The 1sσ level of Be³⁺ beside an antiproton at R = 1.5 bohr

An electron in ℝ³ has H = −½Δ − 4/r_A + 1/r_B in atomic units, with A and B fixed 1.5 apart. In ξ = (r_A+r_B)/1.5 and η = (r_B−r_A)/1.5, 1sσ has axial angular momentum m = 0, no node in ξ and no node in η. We enclose the 1sσ eigenvalue E.

Bounds are rounded outwards (lower ones down, upper ones up). Gaps and percentages come from the printed numbers, unless stated otherwise.

At R = 0 the level is the 1s state of charge 3, at −9/2. At large R, 1sσ becomes A's n = 1 parabolic state with n₁ = 0, n₂ = 0, at −8. The multipole series −8 + 1/R estimates −7.3333, without proof.

With E = −(8/9)p², 2r_Ar_B(H−E) splits into
X = −∂(ξ²−1)∂ + p²(ξ²−1) − 4.5ξ on ξ > 1 and Y = −∂(1−η²)∂ + p²(1−η²) − 7.5η on |η| < 1.
Let α be X's lowest eigenvalue, and β Y's lowest. Both grow with p, and they cancel at the p of 1sσ. So any p and λ with α ≥ λ ≥ −β prove E ≥ −(8/9)p², and the reverse inequalities prove the reverse.

For a lower bound take p = 2.89 and λ = 1.47, and put ν = 4.5/2p = 225/289 and x = 5.78(ξ−1). Expand in Laguerre functions, f = e^(−x/2) Σ cₖLₖ(x). X is the diagonal 11.56(k+1/2) − ν(ν−1) − 4.5, plus D†D with D = x d/dx + x/2 + 64/289. D†D is a sum of squares that link neighbouring k. Dropping the squares that reach k ≥ 2 can only lower X − 1.47. It leaves a diagonal tail ≥ 23.1 and this form, exact in the proof and rounded here:
−0.01759c₀² + 11.54c₁² + (−0.2215c₀ + c₁)².
Gaussian elimination, here and below on the exact form, gives the pivots 0.0315 (c₀), 11.0 (c₁). Each negative one counts an eigenvalue under λ, and with no negative pivot, α ≥ 1.47.

On series Σ (2l+1)uₗPₗ(η) of Legendre polynomials, Y + 1.47 has the form Σ [(2l+1)(l²+l−6.03)uₗ² + 7.5(l+1)(uₗ−uₗ₊₁)² + 8.3521(l+1)(l+2)(uₗ−uₗ₊₂)²/(2l+3)]. Dropping the squares that reach l ≥ 6 leaves a tail ≥ 35.97 and this symmetric 6×6 band matrix:
l | diagonal | to l+1 | to l+2 | pivot
0 | 7.038 | −7.5 | −5.568 | 7.04
1 | 20.43 | −15 | −10.02 | 12.4
2 | 57.24 | −22.5 | −14.32 | 17.6
3 | 122.9 | −30 | −18.56 | 26.8
4 | 207.5 | −37.5 | – | 52.3
5 | 319.7 | – | – | 183
With no negative pivot, β ≥ −1.47 and E ≥ −(8/9)(2.89)² ≥ −7.43.

For an upper bound keep every square, but set the coefficients with k ≥ 2 or l ≥ 6 to zero, which can only raise α and β. At p = 2.86, λ = 1.45 and ν = 225/286, X − 1.45 gives
−0.06220c₀² + 11.38c₁² + (−0.2133c₀ + c₁)² + (−1.213c₁)²,
which is about −0.017 at (c₀, c₁) = (1, 0), so α < 1.45. Y + 1.45 gives Σ [(2l+1)(l²+l−6.05)uₗ² + 7.5(l+1)(uₗ−uₗ₊₁)² + 8.1796(l+1)(l+2)(uₗ−uₗ₊₂)²/(2l+3)], which is about −20 at (u₀, u₁, u₂, u₃, u₄, u₅) = (23, 16, 8, 3, 1, 0). So β < −1.45 and E < −7.27.

Keeping N Laguerre and L Legendre terms, and tuning p, gives these bounds on E. The spreads are the distances between the two bounds on α, and on β, at the true p.
N | L | α spread | β spread | lower | upper | gap/(−E) | time
0 | 0 | – | – | −30.8 | none | – | 5 ms
2 | 2 | 0.0004 | 7 | −22.5 | −5.0 | 239% | 7 ms
2 | 4 | 0.0004 | 1 | −8.89 | −7.19 | 23% | 7 ms
2 | 6 | 0.0004 | 0.02 | −7.355 | −7.333 | 0.30% | 5 ms
2 | 8 | 0.0004 | 6×10⁻⁵ | −7.33577 | −7.33515 | 0.0085% | 6 ms
3 | 10 | 8×10⁻⁶ | 7×10⁻⁸ | −7.335234 | −7.335221 | 0.00018% | 7 ms
4 | 10 | 3×10⁻⁷ | 7×10⁻⁸ | −7.33522397 | −7.33522347 | 6.8×10⁻⁶% | 6 ms
The first row, with no squares, solves 2p + 2.25/p − 5.0625/p² = 12. With long cuts but one whole group of squares omitted, the bound is −15.0 without p²(1−η²) (104% too low), −9.37 without 7.5(1−η) (28% too low) and −7.395 without D†D (0.81% too low). The estimate −7.3333 was 0.026% too high.

Uncertified, the eigenfunctions of X and Y for 1sσ have ⟨ξ⟩ = 1.169, ⟨ξ²⟩ = 1.394, ⟨η⟩ = 0.836 and ⟨η²⟩ = 0.726. So ⟨1/r_A⟩ = (4/3)(1.169 + 0.836)/(1.394 − 0.726) = 4.00, ⟨1/r_B⟩ = (4/3)(1.169 − 0.836)/(1.394 − 0.726) = 0.665. Their unrounded values give ⟨−½Δ⟩ = 7.99 and, by the virial theorem, dE/dR = −0.44.

Changing B's charge at R = 1.5, cuts that reach a gap of 0.01% before rounding give:
Z_B | p | N | L | E
0 | 3.0 | 1 | 8 | [−8.0001, −7.9999]
−0.25 | 3.0 | 2 | 8 | [−7.8336, −7.8334]
−0.5 | 2.9 | 2 | 8 | [−7.6674, −7.6671]
−0.75 | 2.9 | 2 | 8 | [−7.5014, −7.5010]
−1 | 2.9 | 2 | 8 | [−7.3358, −7.3351]
−1.25 | 2.8 | 3 | 8 | [−7.1697, −7.1695]
−1.5 | 2.8 | 3 | 8 | [−7.0043, −7.0041]
The lowest m = 0 level is concave in Z_B, with slope −⟨1/r_B⟩, so the chords beside −1 prove 0.661 ≤ ⟨1/r_B⟩ ≤ 0.666.